Ground-state bootstrap of two coupled Kerr oscillators with one-photon driving

Bosonic modes a and b have, with no cut-off on the number of quanta,
  H = a†²a² − 3a†a − 2(a† + a) + b†²b² − 3b†b − 2(b† + b) + 0.5a†b†ab + 2(a†b + b†a).
Bound its lowest eigenvalue E₀ on both sides.

Bounds, including derived ones, are rounded outwards (lower ones down, upper ones up). Widths and growth factors come from the printed numbers.

Means are taken in a ground state, averaged over (a, b) → (b, a) and complex conjugation, so they are real. The equations of motion are
  [a, H] = 2a†a² + 0.5b†ab − 3a + 2b − 2
  [b, H] = 0.5a†ab + 2b†b² + 2a − 3b − 2
Stationarity, ⟨[O, H]⟩ = 0, gives
  O = a: 2⟨a†a²⟩ + 0.5⟨b†ab⟩ − 3⟨a⟩ + 2⟨b⟩ − 2 = 0
  O = a²: 4⟨a†a³⟩ + ⟨b†a²b⟩ − 4⟨a²⟩ + 4⟨ab⟩ − 4⟨a⟩ = 0
  O = ab: 2.5⟨a†a²b⟩ + 2.5⟨b†ab²⟩ + 2⟨a²⟩ − 5.5⟨ab⟩ + 2⟨b²⟩ − 2⟨a⟩ − 2⟨b⟩ = 0
  O = b: 0.5⟨a†ab⟩ + 2⟨b†b²⟩ + 2⟨a⟩ − 3⟨b⟩ − 2 = 0
No operator lowers the ground energy, so ⟨O†[H, O]⟩ ≥ 0:
  O = a: −2⟨a†²a²⟩ − 0.5⟨a†b†ab⟩ + 3⟨a†a⟩ − 2⟨b†a⟩ + 2⟨a⟩ ≥ 0
  O = a†: 2⟨a†²a²⟩ + 0.5⟨a†b†ab⟩ + ⟨a†a⟩ + 2⟨b†a⟩ + 0.5⟨b†b⟩ − 2⟨a⟩ − 3 ≥ 0
  O = a†a: −2⟨b†a⟩ + 2⟨a⟩ ≥ 0
  O = a†b: 1.5⟨a†²b†a²b⟩ − 1.5⟨a†b†²ab²⟩ − 2⟨a†b†a²⟩ + 3⟨a†b†ab⟩ + 2⟨b†²ab⟩ − 1.5⟨b†²b²⟩ + 2⟨a†ab⟩ − 2⟨b†ab⟩ − 2⟨b†a⟩ + 2⟨b⟩ ≥ 0

By themselves, squares O†O with O above degree 2 add nothing, since their leading terms can't cancel. They count in the rows that impose both ⟨O†O⟩ ≥ 0 and ⟨O†[H, O]⟩ ≥ 0. The table has the least and greatest ⟨H⟩ that the constraints allow, for all O up to a degree, from exactly checked semidefinite duals. The width between them is relative to 2.35, the best upper bound's gain over the best coherent state, whose energy is about −12.

constraints | free moments | lower | upper | width | seconds
squares only | 21 | −14.55 | none | — | 0.04
both, degree 2 | 29 | −14.52 | −8.56 | 2.5 | 0.09
both, degree 3 | 66 | −14.432 | −13.87 | 0.24 | 0.6
both, degree 4 | 123 | −14.399 | −14.306 | 0.040 | 4
both, degree 5 | 204 | −14.34600406 | −14.34600405 | 4.3×10⁻⁹ | 55

A trial state with 30 oscillator states a mode gives E₀ ≤ −14.34600405. With constraints left out at degree 4, each bound's distance from the opposite end of the best interval, [−14.34600406, −14.34600405], grows by the factor in brackets:

restriction | lower | upper
O above degree 2 only annihilates | −14.49 (×2.7) | −10.57 (×94)
O above degree 2 has at most one creation operator | −14.429 (×1.6) | −13.66 (×17)
no O above degree 2 mixes modes | −14.47 (×2.3) | −11.03 (×83)
⟨O†[H, O]⟩ ≥ 0 only to degree 3, stationarity kept | −14.410 (×1.2) | −14.21 (×3.4)
⟨O†O⟩ only to degree 3 | −14.428 (×1.5) | −14.260 (×2.1)

With ⟨H⟩ at most the trial state's energy, the constraints bound other means, beside uncertified values.

mean of | certified at degree 4 | an optimum with squares only
a†a | [2.15, 2.42] | 2.30
a†²a² | [3.35, 4.29] | 3.79
a† + a | [0.757, 0.822] | 0.81
a†² + a² | [−1.41, −1.03] | −1.51
a†b + b†a | [−3.99, −3.42] | −3.72
a†b† + ab | [1.75, 2.22] | 2.26
a†b†ab | [4.0, 5.3] | 4.73

The best coherent state, rounded to a = 0.5 − 1.3i and b = 0.5 + 1.3i, gives E₀ ≤ −11.991. On the Fock states |1, 3⟩, |1, 4⟩, |2, 2⟩, |3, 1⟩, |4, 1⟩,
  H = [−4.5, −4, 2√6, 0, 0; −4, −1, 0, 0, 0; 2√6, 0, −6, 2√6, 0; 0, 0, 2√6, −4.5, −4; 0, 0, 0, −4, −1],
and the vector (−0.7, −0.24, 1, −0.7, −0.24) gives E₀ ≤ −12.8. The ratio ⟨a†²a²⟩/⟨a†a⟩² is in [0.57, 0.93], so the number distribution is narrower than Poisson's.